Proving the ground-state spin of a seven-site cluster with 16 bonds as the repulsion varies

The seven sites have one orbital each, and the 16 bonds are 1–2–…–7, 1–4, 1–6, 1–7, 2–4, 2–6, 2–7, 3–7, 4–6, 4–7 and 5–7. The Hamiltonian is H = −t Σ hᵢⱼ + U Σ nᵢ↑nᵢ↓, where hᵢⱼ = Σσ (c†ᵢσ cⱼσ + h.c.) hops along a bond. Here t = −1, so energies are in units of |t|.

E(S) is the finite model's lowest energy with five electrons and total spin S. Which spin is lowest at each point of 4 ≤ U ≤ 12?

Lower bounds are rounded down, intervals where the spin is proved are rounded inwards, and those that contain a crossing outwards. Percentages come from the printed intervals.

The one-electron levels are −2, −1.618, −1 (twice), 0.209, 0.618 and 4.791, so five free electrons leave an open shell, with one in the two orbitals at −1. Values on a grid prove nothing in between, but each E is a minimum of functions linear in U, and so is concave. It therefore lies above the chord through any two lower bounds, between their points, and below the straight line ⟨H(U)⟩ of any one trial state, whose slope is that state's number of doubly occupied sites. The lower bounds below come from verified Cholesky factorizations (the numbers of multiplets are 490 for S = 1/2 and 224 for S = 3/2; 0.2 s in all), and the lines from the lowest state at each point, rounded upwards.

U | E(1/2) ≥ | line above E(1/2) | E(3/2) ≥ | line above E(3/2) | other spins ≥
4 | −6.4179 | −7.3682 + 0.2377U | −6.2872 | −6.9964 + 0.1774U | −5.4094
6 | −6.0468 | −6.9058 + 0.1432U | −6.0124 | −6.646 + 0.1057U | −5.4094
7 | −5.9192 | −6.7134 + 0.1135U | −5.9181 | −6.5066 + 0.0841U | −5.4094
8 | −5.8174 | −6.5466 + 0.0912U | −5.8423 | −6.3879 + 0.0683U | −5.4094
12 | −5.5648 | −6.082 + 0.0432U | −5.6485 | −6.0596 + 0.0343U | −5.4094

The lines above E(3/2) from U = 8 and 12 meet at U ≈ 9.656, at a height of −5.7284. The nearest rival chord, under E(1/2), is at −5.7128 there and clears both ends too, so S = 3/2 on that whole interval. Between U = 6 and 7, the chord under E(3/2) minus the line −6.9058 + 0.1432U above E(1/2) goes from 0.0342 to −0.0147, which gives S = 1/2 from 6 up to 6.699. Between U = 8 and 7, the chord under E(1/2) minus the line −6.3879 + 0.0683U above E(3/2) goes from 0.0241 to −0.0094, which gives S = 3/2 from 8 down to 7.281. The points were chosen one at a time, each near the middle of a long stretch that was still open. Using every interval's chords and the lines from its two ends, they decide this much:

point added | proved | share of the range left open
4 and 12 | S = 1/2 on (4, 4.82); S = 3/2 on (10.85, 12) | 75%
8 | S = 1/2 on (4, 5.02); S = 3/2 on (7.71, 12) | 34%
6 | S = 1/2 on (4, 6.58); S = 3/2 on (7.49, 12) | 11%
7 | S = 1/2 on (4, 7.02); S = 3/2 on (7.08, 12) | 0.75%

The doublet and the quartet cross somewhere in 7.02 ≤ U ≤ 7.08. At U = 7 their lines' slopes are 0.1135 and 0.0841, so raising U favours the quartet.